LiH₃⁵⁺ as a tall trigonal pyramid: a lower bound from the local energy, built term by term

An electron moves around these fixed nuclei, with positions (x, y, z) in bohr:
  1: charge 3 at (0, 0, 0.12)
  2: charge 1 at (0.55, 0, −1.08)
  3: charge 1 at (−0.28, 0.48, −1.08)
  4: charge 1 at (−0.28, −0.48, −1.08)
E is the ground-state energy. In atomic units, without the constant repulsion between the nuclei, H = −∇²/2 + V, where V is the sum over the nuclei of −(charge)/(distance from the nucleus). Write Δ for ∇².
A variational calculation with many Gaussians gives E ≈ −6.858 (computed). The task is to prove a lower bound without a basis set.

Terms that are alike share a coefficient, and are written as sums:
  Σ is over all the nuclei
  Σ_A is over nucleus 1
  Σ_B is over nuclei 2, 3 and 4
  Σ_K is over the pairs (2, 3), (2, 4) and (3, 4), 0.96 apart
  Σ_L is over the pairs (1, 2), (1, 3) and (1, 4), 1.3 apart
  Σ_T is over the triple (2, 3, 4)
  Σ_U is over the triples (1, 2, 3), (1, 2, 4) and (1, 3, 4)
Inside a sum, a, b and d are the electron's distances from the first, second and third nucleus. So |∇a| = 1 and Δa = 2/a, and c = ∇a·∇b is the cosine of the angle between the directions to the two nuclei. Also r² = x² + y² + z².

The local energy of φ = exp(−S) is
  W = Hφ/φ = V + ΔS/2 − |∇S|²/2.
For any state ψ, integration by parts gives ⟨ψ|H − W|ψ⟩ = ∫|∇ψ − ψ∇φ/φ|²/2 ≥ 0, so E ≥ inf W (Barta's inequality). Here S must be finite inside the region. It may have cusps, but no kink across a surface, which would add a delta function to W. W is concave in the coefficients of S, so optimizing them is a convex problem with one constraint for each configuration, and only a few constraints are active. Adding a multiple of f to S changes W at the rate Δf/2 − ∇S·∇f. It can raise the best bound by at most its coefficient times the sum of these rates, weighted by the active constraints' Lagrange multipliers. Limits are for ε → 0⁺. Where W diverges, the constraint is that its leading coefficient is not negative, and the rates are those of that coefficient. The rates use the printed coefficients. Multipliers and optimized values are only computed. The multipliers add up to 1, apart from those where W diverges, and negligible ones are left out. “Proved” means that W ≥ the bound was verified for all configurations by interval arithmetic on boxes, with 1/r as a coordinate far away, and with each pole bounded through its coefficient. Proved bounds are rounded down, and the gaps and their percentages come from the bounds and E as printed.

Start with S = α Σ_A(a) + β Σ_B(a), a product of orbitals on all the nuclei. W's poles at the nuclei must not be negative, so α ≥ 3 and β ≥ 1. But far away all the ∇a are parallel, so |∇S|² tends to at least 36, and the best bound is only −18. S needs each cusp only near its own nucleus.

Each new term comes from a scan of simple ones, with additive constants sized from the variational calculation. Every candidate in turn is added, with all the coefficients roughly optimized, and one is picked by how close its bound comes to the computed E, with a penalty for a long formula. The other candidates shown are sampled afterwards, favouring those that gain, but leaving out any that beat it or nearly tie. Pairs of the candidates shown are tried too, though some may be skipped. A pair is kept only if it looks clearly better than those tried that include the term picked and have no tiny coefficient. The search also tries dropping a term that it added earlier, or changing any additive constant in it. These tries are reported only when they are adopted.

Round 1. About 160 candidates are tried for a term γf, including these:
  f = Σ_L(a/(a + b)), Δf = Σ_L(2/(a(a + b)) − 2(2 + c)/(a + b)² − 2a/(b(a + b)²) + 4a(1 + c)/(a + b)³).
  f = ln(Σ(exp(−6a))), for which, with m for the sum, ∇m = Σ((−6 exp(−6a))∇a), Δm = Σ((36 − 12/a) exp(−6a)) and Δf = Δm/m − |∇m|²/m².
  f = ln(0.03 Σ_A(exp(−2.5a)) + Σ_B(exp(−2.5a))).
  f = Σ_U(abd/(a + b + d)²).
  f = ln(Σ(exp(−2.5a))), for which, with m for the sum, ∇m = Σ((−2.5 exp(−2.5a))∇a), Δm = Σ((6.25 − 5/a) exp(−2.5a)) and Δf = Δm/m − |∇m|²/m².
  f = ln(5 Σ_A(exp(−2.5a)) + Σ_B(exp(−2.5a))).
With all the coefficients optimized again:
  f | best γ | bound
  Σ_L(a/(a + b)) | no gain (meaning under about 1% of what is left to gain)
  ln(Σ(exp(−6a))) | −0.27 | −8.98
  ln(0.03 Σ_A(exp(−2.5a)) + Σ_B(exp(−2.5a))) | −0.49 | −9.71
  Σ_U(abd/(a + b + d)²) | 2.5 | −7.72
  ln(Σ(exp(−2.5a))) | −0.72 | −7.33
  ln(5 Σ_A(exp(−2.5a)) + Σ_B(exp(−2.5a))) | −0.82 | −7.16
Keep ln(5 Σ_A(exp(−2.5a)) + Σ_B(exp(−2.5a))), so that S = α Σ_A(a) + β Σ_B(a) + γ ln(5 Σ_A(exp(−2.5a)) + Σ_B(exp(−2.5a))).
With γ = −0.82, β = 0.093 and α = 1.04, E ≥ −7.17 is proved, which leaves a gap of 0.31 to the computed E.
At the optimum, the active constraints are:
  (1) (0, 0, 0.36), 0.24 from nucleus 1: multiplier 0.43
  (2) (0, 0, −0.56), 0.68 from nucleus 1: multiplier 0.39
  (3) (0.26, 0.46, −0.41), 0.75 from nucleus 1: multiplier 0.1
  (4) (0, 0, −1.51), 0.70 from nuclei 2, 3 and 4: multiplier 0.08

Round 2. About 160 candidates are tried for a term δf, including these:
  f = Σ_L((a − b)²), Δf = Σ_L(12 − 4a/b − 4b/a − 4c).
  f = Σ_A(1/(0.5 + a²)), Δf = Σ_A(8a²/(0.5 + a²)³ − 6/(0.5 + a²)²).
  f = ln(Σ(exp(−6a))).
  f = ln(Σ(exp(−3a))), for which, with m for the sum, ∇m = Σ((−3 exp(−3a))∇a), Δm = Σ((9 − 6/a) exp(−3a)) and Δf = Δm/m − |∇m|²/m².
With all the coefficients optimized again:
  f | rates at (1), (2), (3), (4) | weighted sum | best δ | bound
  Σ_L((a − b)²) | −25, 11, 8.7, −7.8 | −6.2 | −0.032 | −6.986
  Σ_A(1/(0.5 + a²)) | −3.2, 1.4, 2.4, 0.88 | −0.52 | −0.025 | −7.147
  ln(Σ(exp(−6a))) | −4.9, 8.6, 12, 12 | 3.4 | 0.019 | −7.118
  ln(Σ(exp(−3a))) | −1.9, −0.71, 2.1, 3.3 | −0.62 | −0.097 | −7.122
Keep Σ_L((a − b)²), so that S = α Σ_A(a) + β Σ_B(a) + γ ln(5 Σ_A(exp(−2.5a)) + Σ_B(exp(−2.5a))) + δ Σ_L((a − b)²).
With δ = −0.032, γ = −0.54, β = 0.15 and α = 1.46, E ≥ −6.989 is proved, which leaves a gap of 0.13.
At the optimum, the active constraints are:
  (1) (0.14, 0.23, 0.17), 0.27 from nucleus 1: multiplier 0.64
  (2) (0.21, 0.37, −0.29), 0.59 from nucleus 1: multiplier 0.26
  (3) (0, 0, −1.45), 0.66 from nucleus 2: multiplier 0.1

Round 3. About 160 candidates are tried for a term ηf, including these:
  f = Σ_L(ln(a + b)), Δf = Σ_L(2/(a(a + b)) + 2/(b(a + b)) − 2(1 + c)/(a + b)²).
  f = Σ_T(1/(a + b + d)).
  f = Σ_K(1/(0.5 + ab)), Δf = Σ_K(−2a/(b(0.5 + ab)²) − 2b/(a(0.5 + ab)²) − 2c/(0.5 + ab)² + 2a²/(0.5 + ab)³ + 2b²/(0.5 + ab)³ + 4abc/(0.5 + ab)³).
  f = ln(Σ(1/(2 + a))), for which, with m for the sum, ∇m = Σ((−1/(2 + a)²)∇a), Δm = Σ(2/(2 + a)³ − 2/(a(2 + a)²)) and Δf = Δm/m − |∇m|²/m².
  f = √(0.5 + r²), Δf = 3/√(0.5 + r²) − r²/((0.5 + r²)√(0.5 + r²)).
With all the coefficients optimized again:
  f | rates at (1), (2), (3) | weighted sum | best η | bound
  Σ_L(ln(a + b)) | −1.3, 0.26, −3.2 | −1.1 | −0.061 | −6.933
  Σ_T(1/(a + b + d)) | 0.20, −0.17, 0.25 | 0.11 | 0.058 | −6.982
  Σ_K(1/(0.5 + ab)) | 1.7, −1.6, 2.6 | 0.93 | 0.021 | −6.973
  ln(Σ(1/(2 + a))) | 0.10, −0.13, 0.17 | 0.047 | 1.3 | −6.928
  √(0.5 + r²) | 0.62, 0.034, −1.5 | 0.26 | 0.15 | −6.958
Keep ln(Σ(1/(2 + a))), so that S = α Σ_A(a) + β Σ_B(a) + γ ln(5 Σ_A(exp(−2.5a)) + Σ_B(exp(−2.5a))) + δ Σ_L((a − b)²) + η ln(Σ(1/(2 + a))).
With η = 1.3, δ = −0.046, γ = −0.48, β = 0.272 and α = 1.704, E ≥ −6.93 is proved, which leaves a gap of 0.072.
At the optimum, the active constraints are:
  (1) (0.152, 0.2, 0.156), 0.25 from nucleus 1: multiplier 0.62
  (2) (0.23, 0.37, −0.29), 0.60 from nucleus 1: multiplier 0.26
  (3) (0, 0, −1.43), 0.65 from nucleus 2: multiplier 0.09
  (4) (0, 0.1/ε, 1/ε), far away: multiplier 0.03

Round 4. About 150 candidates are tried for a term ζf, including these:
  f = Σ_L(1/(a + b)), Δf = Σ_L(−2/(a(a + b)²) − 2/(b(a + b)²) + 4(1 + c)/(a + b)³).
  f = Σ_K(ab/(0.1 + a + b)), Δf = Σ_K(2a/(b(0.1 + a + b)) + 2b/(a(0.1 + a + b)) + 2c/(0.1 + a + b) − 2a(2 + c)/(0.1 + a + b)² − 2b(2 + c)/(0.1 + a + b)² + 4ab(1 + c)/(0.1 + a + b)³).
  f = Σ_L(a/(a + b)).
  f = Σ_L(ln(0.5 + (a − b)²)), Δf = Σ_L(4(a − b)/(a(0.5 + (a − b)²)) − 4(a − b)/(b(0.5 + (a − b)²)) + 4(1 − c)/(0.5 + (a − b)²) + 8(a − b)²(c − 1)/(0.5 + (a − b)²)²).
  f = Σ_B(ln(0.05 + a²)), Δf = Σ_B(6/(0.05 + a²) − 4a²/(0.05 + a²)²).
  f = (x³ − 3xy²)/(0.5 + r²)³, Δf = −54x³/(0.5 + r²)⁴ + 162xy²/(0.5 + r²)⁴ + 48r²x³/(0.5 + r²)⁵ − 144r²xy²/(0.5 + r²)⁵.
With all the coefficients optimized again:
  f | rates at (1), (2), (3), (4) | weighted sum | best ζ | bound
  Σ_L(1/(a + b)) | 1.2, 0.34, 1.9, 0 | 1.0 | 0.024 | −6.910
  Σ_K(ab/(0.1 + a + b)) | −0.64, 1.8, −0.82, −5.6 | −0.17 | −0.018 | −6.926
  Σ_L(a/(a + b)) | 0.47, −2.1, −0.55, 0 | −0.30 | −0.013 | −6.924
  Σ_L(ln(0.5 + (a − b)²)) | −5.8, 13, −8.9, 0 | −1.0 | −0.0019 | −6.927
  Σ_B(ln(0.05 + a²)) | −3.0, 4.9, −3.2, 0 | −0.87 | −0.0089 | −6.923
  (x³ − 3xy²)/(0.5 + r²)³ | 4.9, 5.0, 0, 0 | 4.3 | no gain
Keep Σ_L(1/(a + b)), so that S = α Σ_A(a) + β Σ_B(a) + γ ln(5 Σ_A(exp(−2.5a)) + Σ_B(exp(−2.5a))) + δ Σ_L((a − b)²) + η ln(Σ(1/(2 + a))) + ζ Σ_L(1/(a + b)).
With ζ = 0.024, η = 1.1, δ = −0.045, γ = −0.49, β = 0.267 and α = 1.683, E ≥ −6.912 is proved, which leaves a gap of 0.054.
At the optimum, the active constraints are:
  (1) (0.43, 0.01, 0.07), 0.43 from nucleus 1: multiplier 0.68
  (2) (0.49, 0, −0.12), 0.55 from nucleus 1: multiplier 0.17
  (3) (0, 0, −1.57), 0.74 from nuclei 2, 3 and 4: multiplier 0.11
  (4) (0, 0, 0.07), 0.050 from nucleus 1: multiplier 0.03
  (5) (0, 0.1/ε, 1/ε), far away: multiplier 0.01
  (6) (ε, 0, 0.12), on nucleus 1: εW → α − 2.45γ − 7.93δ − 0.178η − 1.72ζ − 3 (to three digits), multiplier 0.39

Round 5. About 150 candidates are tried for a term κf, including these:
  f = ln(30 Σ_A(exp(−2.5a)) + Σ_B(exp(−2.5a))).
  f = z/(0.5 + r²), Δf = 8r²z/(0.5 + r²)³ − 10z/(0.5 + r²)².
  f = ln(Σ(1/(0.2 + a)²)), for which, with m for the sum, ∇m = Σ((−2/(0.2 + a)³)∇a), Δm = Σ(6/(0.2 + a)⁴ − 4/(a(0.2 + a)³)) and Δf = Δm/m − |∇m|²/m².
  f = Σ_A(ln(0.05 + a²)), Δf = Σ_A(6/(0.05 + a²) − 4a²/(0.05 + a²)²).
  f = Σ_K((a − b)⁴), Δf = Σ_K(8(a − b)³/a − 8(a − b)³/b + 24(1 − c)(a − b)²).
  f = ln(30 Σ_A(exp(−3a)) + Σ_B(exp(−3a))).
With all the coefficients optimized again:
  f | rates at (1), (2), (3), (4), (5), (6) | weighted sum | best κ | bound
  ln(30 Σ_A(exp(−2.5a)) + Σ_B(exp(−2.5a))) | 1.7, 2.4, 4.1, −43, 9.3, −2.5 | −0.16 | −0.32 | −6.892
  z/(0.5 + r²) | −0.19, 1.3, −0.30, 4.0, 0, 0 | 0.18 | no gain
  ln(Σ(1/(0.2 + a)²)) | 4.4, 3.2, 3.3, −110, 0, −9.5 | −3.1 | −0.00084 | −6.909
  Σ_A(ln(0.05 + a²)) | −4.9, −4.9, −2.8, 50, 0, 0 | −3.0 | −0.0010 | −6.908
  Σ_K((a − b)⁴) | 0.13, 0.14, 0.00037, 0.000041, 0, 0 | 0.11 | 0.010 | −6.909
  ln(30 Σ_A(exp(−3a)) + Σ_B(exp(−3a))) | 2.04, 2.84, 4.87, −51.6, 11.1, −2.99 | −0.20 | −0.18 | −6.896
Keep ln(30 Σ_A(exp(−2.5a)) + Σ_B(exp(−2.5a))), so that S = α Σ_A(a) + β Σ_B(a) + γ ln(5 Σ_A(exp(−2.5a)) + Σ_B(exp(−2.5a))) + δ Σ_L((a − b)²) + η ln(Σ(1/(2 + a))) + ζ Σ_L(1/(a + b)) + κ ln(30 Σ_A(exp(−2.5a)) + Σ_B(exp(−2.5a))).
With κ = −0.3, ζ = 0.027, η = 1.1, δ = −0.048, γ = −0.303, β = 0.276 and α = 1.377, E ≥ −6.893 is proved, which leaves a gap of 0.035.
At the optimum, the active constraints are:
  (1) (0.43, 0, 0.19), 0.44 from nucleus 1: multiplier 0.73
  (2) (0, 0, −0.66), 0.69 from nucleus 2: multiplier 0.13
  (3) (0, 0, 0.04), 0.080 from nucleus 1: multiplier 0.08
  (4) (0, 0, −1.26), 0.58 from nuclei 2, 3 and 4: multiplier 0.05
  (5) (0, 0.1/ε, 1/ε), far away: multiplier 0.01

Round 6. About 140 candidates are tried for a term νf, including these:
  f = ln(10 Σ_A(exp(−6a)) + Σ_B(exp(−6a))).
  f = Σ_U(1/(a + b + d)).
  f = Σ_K(1/(a² + b²)), Δf = Σ_K(−12/(a² + b²)² + 8a²/(a² + b²)³ + 8b²/(a² + b²)³ + 16abc/(a² + b²)³).
  f = z/(0.5 + r²).
  f = Σ_L((a − b)³), Δf = Σ_L(−6a²/b + 30a + 6b²/a − 30b − 12ac + 12bc).
Two more from the sample are left out, because their weighted sums of rates are unreliable.
With all the coefficients optimized again:
  f | rates at (1), (2), (3), (4), (5) | weighted sum | best ν | bound
  ln(10 Σ_A(exp(−6a)) + Σ_B(exp(−6a))) | 4.8, 11, −59, 10, 22 | 0.93 | 0.011 | −6.885
  Σ_U(1/(a + b + d)) | 1.16, −2.69, −7.20, 0.317, 0 | −0.063 | −0.013 | −6.891
  Σ_K(1/(a² + b²)) | 1.7, −15, −3.5, −12, 0 | −1.6 | −0.0023 | −6.889
  z/(0.5 + r²) | −1.4, 2.5, 4.6, 0.033, 0 | −0.33 | −0.017 | −6.888
  Σ_L((a − b)³) | −8.2, 2.3, 40, −4.2, 0 | −2.7 | −0.0077 | −6.882
Keep Σ_L((a − b)³), so that S = α Σ_A(a) + β Σ_B(a) + γ ln(5 Σ_A(exp(−2.5a)) + Σ_B(exp(−2.5a))) + δ Σ_L((a − b)²) + η ln(Σ(1/(2 + a))) + ζ Σ_L(1/(a + b)) + κ ln(30 Σ_A(exp(−2.5a)) + Σ_B(exp(−2.5a))) + ν Σ_L((a − b)³).
With ν = −0.008, κ = −0.37, ζ = 0.033, η = 1, δ = −0.077, γ = −0.127, β = 0.3085 and α = 1.519, E ≥ −6.883 is proved, which leaves a gap of 0.025.

In all, S = 1.519 Σ_A(a) + 0.3085 Σ_B(a) − 0.127 ln(5 Σ_A(exp(−2.5a)) + Σ_B(exp(−2.5a))) − 0.077 Σ_L((a − b)²) + ln(Σ(1/(2 + a))) + 0.033 Σ_L(1/(a + b)) − 0.37 ln(30 Σ_A(exp(−2.5a)) + Σ_B(exp(−2.5a))) − 0.008 Σ_L((a − b)³)
gives E ≥ −6.883. The gap is 0.36% of the binding energy, −E.